Moment hierarchy for the transverse-field Ising antiferromagnet on the square lattice with third-neighbour bonds, J = (1, 0.5), h = 1.5

Spins 1/2 with Pauli matrices X, Y, Z sit on the infinite square lattice with third-neighbour bonds. Its 2D cell has one site (A), and A(1,0) is A shifted by (1,0) cells. Each cell's four bonds form two symmetry classes:
class 1, J₁ = 1: A–A(1,0), A–A(0,1) (first neighbours, making a connected net)
class 2, J₂ = 0.5: A–A(2,0), A–A(0,2) (third neighbours, making separate nets)
H = Σ J ZᵢZⱼ − h Σ Xᵢ counts each bond once, with h = 1.5. Bound the ground-state energy per site, e.

Bounds and proved ranges are rounded outwards (lower ends down, upper ends up), and a tiny safety margin can shift even round values. Gaps and percentages come from the printed numbers.

Let z₁, z₂ be the means of ⟨ZZ⟩ over each class and x that of ⟨X⟩ over the sites. Then e = 2z₁ + z₂ − 1.5 x. Squares give a first bound. Products are symmetrized, so that anticommuting strings cancel, and a string outside H is bounded by ±1.
Call A site 0 and A(1,0), A(−1,0), A(0,1), A(0,−1), A(2,0), A(−2,0), A(0,2), A(0,−2) sites 1 to 8, with T₁ = Z₀Z₁+Z₀Z₂+Z₀Z₃+Z₀Z₄, T₂ = Z₀Z₅+Z₀Z₆+Z₀Z₇+Z₀Z₈ and T₃ = X₀. For V = −1.73 − 0.31 T₁ − 0.14 T₂ + T₃,
  0 ≤ V² = 2.9929 + 1.0726 T₁ + 0.4844 T₂ − 3.46 T₃ + 0.0961 T₁² + 0.0868 T₁T₂ − 0.62 T₁T₃ + 0.0196 T₂² − 0.28 T₂T₃ + T₃².
On average T₁ = 4z₁, T₂ = 4z₂, T₃ = x, T₁² ≤ 12 + 4z₂, T₁T₂ ≤ 12 + 4z₁, T₁T₃ = 0, T₂² ≤ 16, T₂T₃ = 0 and T₃² = 1, so 4.6376 z₁ + 2.322 z₂ − 3.46 x ≥ −6.5013.
Multiplying by 0.4307 gives e ≥ −2.80011 + R, with the remainder R = 0.00259 z₁ − 0.00009 z₂ − 0.00978 x (rounded away from zero). Since z₁ ≥ −1, z₂ ≤ 1 and x ≤ 1, R ≥ −0.01246. So e ≥ −2.8126.

Any state bounds e from above. These repeat a unit along the given cell vectors, perhaps with commuting or disjoint gates on top, so that interval arithmetic can evaluate them on the infinite lattice.
optimized unit | repeated by | e ≤
three unentangled spins | (1,1) (1,−2) | −1.75 + 10⁻⁶
three spins with 12 commuting gates exp(−iθSᶻSᶻ), one a bond, in local axes | (1,1) (1,−2) | −1.8130
one 15-site cluster | (4,1) (1,4) | −1.8006
one 15-site cluster joined by three 4-site and one 3-site gate | (4,1) (1,4) | −1.8216

The matrix ⟨P†Q⟩ over any list of operators is positive semidefinite in every state. A ground state averaged over symmetries keeps its energy, so entries can be equated under translations and 8 point operations, and many vanish or coincide by spin symmetries and time reversal. Optimizing over the remaining entries, or moments, is a semidefinite program, whose dual certificate is verified in interval arithmetic. The list is centred on A, with 1 included, and reach is the sum of an operator's sites' distances from the centre, in bonds. For example, with A, A(1,0), A(2,0), A(−1,0) as sites 0 to 3, the matrix's real part includes
P \ Q | Z₀ | Z₁ | Z₂ | Z₃ | iY₀
Z₀ | 1 | z₁ | z₂ | z₁ | x
Z₁ | z₁ | 1 | z₁ | z₂ | 0
Z₂ | z₂ | z₁ | 1 | ⟨Z₂Z₃⟩ | 0
Z₃ | z₁ | z₂ | ⟨Z₂Z₃⟩ | 1 | 0
iY₀ | x | 0 | 0 | 0 | 1

rung | operators added (how many) | moments | e ≥ | relative gap to −1.8216 | uncertified z₁, z₂, x | seconds
1 | X, Y, Z to reach 1 (27); H's own bond strings to reach 1 (8) | 31 | −2.0341 | 12% | −0.38, −0.29, 0.66 | <0.1
2 | X, Y, Z to reach 3 (219); H's own bond strings to reach 4 (86) | 349 | −1.9545 | 7.3% | −0.36, −0.28, 0.64 | 0.5
3 | other Pauli strings on bonds to reach 2 (112) | 964 | −1.8824 | 3.3% | −0.29, −0.20, 0.74 | 1
4 | X, Y, Z to reach 4 (387); other Pauli strings on bonds to reach 3 (464) | 2612 | −1.8708 | 2.7% | −0.28, −0.19, 0.74 | 21

Starting from rung 3's −1.8824, each group of operators is either dropped or extended by one shell, and the extensions' gains were used to choose rung 4:
operators | e ≥ if dropped | next reach (how many) | moments | e ≥ if extended
X, Y, Z | −1.9493 | 4 (387) | 1313 | −1.8796
H's own bond strings | −1.9226 | 5 (178) | 1272 | −1.8822
other Pauli strings on bonds | −1.9545 | 3 (464) | 2227 | −1.8729
Dropping other Pauli strings on bonds costs most, 0.0721 or 119% of that rung's gap. Of the extensions that were run, that of other Pauli strings on bonds gains most, 0.0095 or 16% of that rung's gap.

Rung 4 raises the −2.8126 worked out above to −1.8708, with a separate certificate that isn't printed. So −1.8708 ≤ e ≤ −1.8216, which is 0.0716 to 0.1208 below the unentangled state's −1.75. Diagonalizing 16 sites with periods (3,2) (2,−4) gives an uncertified −1.8218. Minimizing and maximizing a mean under rung 3 and e ≤ −1.8216 bounds it too.
symmetry-averaged mean | rung 4, uncertified | best trial state | proved range
z₁ | −0.285 | −0.264 | −0.453 to −0.144
z₂ | −0.190 | −0.158 | −0.466 to 0.109
x | 0.741 | 0.758 | 0.579 to 0.900
ZZ on A–A(1,1) (2 steps) | 0.128 | not run | −0.007 to 0.327
ZZ on A–A(2,1) (2 steps) | 0.089 | not run | −0.131 to 0.214
ZZ on A–A(3,1) (3 steps) | −0.169 | not run | −0.350 to 0.086
ZZ on A–A(3,2) (3 steps) | −0.138 | not run | not run
ZZ on A–A(3,3) (4 steps) | 0.276 | not run | not run

At other values of h, rung 3 and a state with commuting gates, its repeating unit and angles chosen afresh for each row, give these bounds, beside the rung's uncertified means:
h | e ≥ | e ≤ | relative gap | z₁ | z₂ | x | ZZ on A–A(1,1)
0 | −1.0001 | −0.9999 | 0.020% | −0.38 | −0.23 | 0.00 | 0.16
0.5 | −1.2463 | −1.2031 | 3.6% | −0.35 | −0.27 | 0.54 | 0.18
1 | −1.5395 | −1.4746 | 4.4% | −0.33 | −0.25 | 0.63 | 0.16
2 | −2.2799 | −2.2236 | 2.5% | −0.23 | −0.12 | 0.85 | 0.09
2.5 | −2.7223 | −2.6906 | 1.2% | −0.18 | −0.08 | 0.91 | 0.07
3.5 | −3.6609 | −3.6472 | 0.38% | −0.13 | −0.05 | 0.96 | 0.04